Grand potential of free fermions on the medial trellis lattice at T = 1

The infinite medial trellis lattice has sites A to E in each cell (r₁,r₂). The bonds are A–B, A–B(1,0), A–D(1,−1), A–E(0,−1), B–C, B–C(−1,0), C–D, C–E, D–E, D–E(−1,0) and their translates, where a bare letter means cell 0. Spinless fermions hop with the one-particle matrix h, whose elements are −1 on every bond, with site energies 0 on A, B, C and 2 on D, E measured from the chemical potential. With Boltzmann's constant 1, bound W = 2/5 − T ln 2 − Ω, where Ω is the grand potential per site.

Bounds are rounded outwards (lower ones down, upper ones up), and the gaps between them come from the printed numbers. The factor by which the site weights grow is rounded up to a multiple of 1/2.

Over h's eigenvalues ε, Ω = ⟨ε⟩/2 − T⟨ln 2cosh(ε/2T)⟩. So W is the mean of g(x) = ln cosh((1/2)√x) over the spectrum of x = h². As a sum of T ln(1 + x/ν²) over Matsubara frequencies ν, g has derivatives of alternating sign. The absolute entries of h map the site weights (4, 3, 4, 7, 7) to (20, 16, 20, 36, 36), at most 11/2 times as much, so x ≤ 121/4.

Summing the squares in a row of hᵏ gives the diagonal of h²ᵏ.
At A and C, h²: 4×1² = 4; h⁴: 4² + 2² + 10×1² = 30; h⁶: 2×8² + 2×7² + 8×2² + 10×1² = 268.
At B, h²: 4×1² = 4; h⁴: 4² + 2×2² + 8×1² = 32; h⁶: 4×8² + 6×2² + 12×1² = 292; h⁸: 32² + 2×20² + 4×12² + 4×9² + 2×4² + 8×3² + 12×1² = 2840.
At D and E, h²: 2² + 4×1² = 8; h⁴: 8² + 2×3² + 10×1² = 92; h⁶: 24² + 2×15² + 2×7² + 2×4² + 4×2² + 12×1² = 1184.

For k = 0, 1, …, the moments mₖ = ⟨xᵏ⟩ begin 1, 28/5, 276/5, 3196/5, 8084, 541868/5, 7562772/5, 108583132/5. The means of (121/4 − x)xᵏ begin 493/20, 571/5, 5153/5, 56259/5, 680837/5, 1765747.

A Gauss, Radau or Lobatto rule replaces the spectrum by a few weighted nodes with the same moments up to order K, fixing none, one or both ends of x's range as nodes. The others are the roots of a polynomial that is orthogonal under the weight which vanishes at those ends. The rule integrates a Hermite interpolant of g, whose remainder has one sign, so rules with a node at 0 give lower bounds and the others upper bounds.
K = 1: Lobatto gives (493/605) g(0) + (112/605) g(121/4), so W ≥ 0.381.
   Gauss gives g(28/5), so W ≤ 0.580.
K = 2: Radau gives (149/345) g(0) + (196/345) g(69/7), so W ≥ 0.522.
   Radau gives 0.9622 g(2284/493) + 0.03775 g(121/4) ≈ 0.4744 + 0.0778, so W ≤ 0.553.
K = 3: Lobatto gives 0.3965 g(0) + 0.59619 g(5153/571) + 0.007262 g(121/4) ≈ 0 + 0.51111 + 0.01497, so W ≥ 0.5260.
   Gauss, from the roots of 149x² − 2063x + 3328, gives 0.63075 g(1.8642) + 0.369252 g(11.9815) ≈ 0.13681 + 0.39453, so W ≤ 0.5314.
K = 4: Radau, from the roots of 208x² − 3901x + 14711, gives 0.2955 g(0) + 0.47356 g(5.2289) + 0.23095 g(13.526) ≈ 0 + 0.25902 + 0.27037, so W ≥ 0.5293.
   Radau, from the roots of 247253x² − 3193247x + 4456384, gives 0.591339 g(1.59175) + 0.4070013 g(11.32315) + 0.0016595 g(121/4) ≈ 0.110594 + 0.416495 + 0.003420, so W ≤ 0.5306.
K = 5: Lobatto, from the roots of 278524x² − 4942765x + 17163899, gives 0.2806 g(0) + 0.455180 g(4.73694) + 0.2638989 g(13.00934) + 0.0003534 g(121/4) ≈ 0 + 0.228744 + 0.300067 + 0.000728, so W ≥ 0.52953.
   Gauss, from the roots of 1449x³ − 33284x² + 187055x − 136432, gives 0.451453 g(0.854443) + 0.396763 g(7.58198) + 0.151784 g(14.5339) ≈ 0.046593 + 0.295738 + 0.187434, so W ≤ 0.52977.

Gaps are relative to the last row's midpoint, W ≈ 0.530.
K | W ≥ | W ≤ | gap/W
6 | 0.529701 | 0.529742 | 0.0077%
7 | 0.5297066 | 0.5297156 | 0.0017%
8 | 0.5297127 | 0.5297145 | 0.00034%
9 | 0.52971292 | 0.52971330 | 7.2×10⁻⁵%
These rules and 20 exact moments took 0.2 s. The high-temperature series begins 7/10 − 23/80 + 799/3600 − 34357/161280 ≈ 0.4214. At K = 8, knowing only x ≤ 121/2 gives W ≤ 0.5297150, and having no ceiling W ≤ 0.5297156, which multiply the gap by 1.3 and 1.6.

Now reverse the hopping's sign on the B–C(−1,0) bonds.
At A, h²: 4×1² = 4; h⁴: 4² + 10×1² = 26; h⁶: 2×7² + 2×6² + 3×2² + 10×1² = 192.
At B, h²: 4×1² = 4; h⁴: 4² + 8×1² = 24; h⁶: 4×6² + 3×2² + 12×1² = 168.
At C, h²: 4×1² = 4; h⁴: 4² + 10×1² = 26; h⁶: 2×7² + 2×6² + 2×3² + 2×2² + 8×1² = 204.
At D and E, h²: 2² + 4×1² = 8; h⁴: 8² + 2×3² + 10×1² = 92; h⁶: 24² + 2×15² + 2×7² + 2×4² + 3² + 2×2² + 11×1² = 1184.
The moments become 1, 28/5, 52, 2932/5, 36964/5, 499708/5, …, first differing at m₂. With the same K for both models, it takes K = 3 to prove that this lowers Ω, by W ≥ 0.5333 against the old bound, W ≤ 0.5314.